Torsional levels of nicotinic acid

Let φ be the O(terminal)–C–C–C(also bonded to H and N) dihedral angle of nicotinic acid (SMILES O=C(O)c1cccnc1), with the dihedral O–C–O–H near 0°. In cm⁻¹, on 2π-periodic functions,

H = −F d²/dφ² + V, F = 0.601, V = 910 + 41 cos φ − 947 cos 2φ + 7 cos 3φ + 85 cos 4φ.

V was fitted to MP2/def2-TZVP energies along a relaxed scan (rms error 6 cm⁻¹), and F to the inverse reduced moment of inertia; the rounded numbers define H. Let E₀ < E₁ < … be the levels whose states are even in φ. Bound the ground level E₀ and the spacings above it, and find what they prove about the shape of nicotinic acid. All claims are about this model, not about experiment.

Bounds, including derived ones, the tabulated min U and any figure marked "at least", are rounded outwards (lower ones down, upper ones up). Percentages come from the printed numbers.

Between 0° and 180°, V peaks at 90° (1942.0). The well at 0° has V = 96.0000 and V″ = 2324.000, so its harmonic quantum is √(2·0.601·2324.000) = 52.8531 and its harmonic ground level 122.4266. The well at 180° has V = 0.0000 and V″ = 2532.000, so its harmonic quantum is √(2·0.601·2532.000) = 55.1676 and its harmonic ground level 27.5838.

For any S(φ), Barta's inequality with exp S gives E₀ ≥ min U, where U = V − 0.601(S″ + S′²). A cosine series S makes U a polynomial in cos φ, whose minimum is checked by Sturm's theorem.

S = −45.9 cos φ gives U ≈ 276.904 + 13.414 cos φ − 313.904 cos 2φ + 7.000 cos 3φ + 85.000 cos 4φ, with the minima 65 at 15° and 27.513 at 174°.

S = −48.1 cos φ − 0.55 cos 2φ gives a U with the minima 27.547 at 28° and 27.527 at 174°.

S = −47.501479 cos φ + 2.953494 cos 2φ + 1.4760023 cos 3φ gives a U with the minima 83 at 0°, 27.664887 at 166° and 27.664885 at 176°.

cosines in S | best min U found | distance to the upper bound 27.664904, relative to the zero-point energy 27.7 | time
1 | 27.51 | 0.56% | 70 ms
2 | 27.52 | 0.52% | 90 ms
3 | 27.664885 | 6.9×10⁻⁵% | 200 ms

Excited levels need another argument. Keep cos mφ for m ≤ M. Within the omitted waves H ≥ 0.601m², and only the first 4 of them couple back, so a finite matrix bounds every level from below. That floor passes E₁ only from m ≈ √(122.5/0.601) = 14.3. The upper ends are Ritz values, and the results after this table use M = 40. Rows that would repeat the one above are left out.

M | E₀ | E₁ | time
8 | [−199, 44] | [−162, 137] | 9 ms
16 | [−78, 28] | [−36, 123] | 10 ms
24 | [27.6635, 27.6652] | [118.0, 122.6] | 20 ms
32 | [27.664903, 27.664904] | [122.533532, 122.533533] | 30 ms

In this table Barta's bound with 3 cosines is passed at M = 32. The lowest harmonic level, 27.5838, is too low by at least 0.081.

With E₁ in [122.533532, 122.533533], the spacing E₁ − E₀ is 94.868 to 94.869. The same truncation works in the other sector, where the bounds are subtracted before rounding. Among sin mφ, the lowest level is 55.476 to 55.477 above E₀. E₀ is about 1914.3 below the lowest peak, at 90°.

Which levels belong to the well at 0°? A Ritz vector's residual, over the certified distance to the neighbouring levels, bounds the error in any probability (Davis–Kahan), here by 3×10⁻⁸. The weights from 0° to 90°, with its symmetric images, are:

level | energy | weight
E₀ | [27.664903, 27.664904] | ≤ 0.001
E₁ | [122.533532, 122.533533] | ≥ 0.999

So E₁ is the first of these levels to lie mostly in that range, and it is below the well's rim, 1942.0. That conformer of nicotinic acid is 94.868 to 94.869 cm⁻¹ above the ground level. Against the well at 180°, the minima alone would say 96.00, and the harmonic levels 94.84.

Gaps and ratios use the printed bounds unless stated. Intermediate decimals and uncertified values are each rounded from full precision, but the harmonic levels and the differences between wells use the printed ones.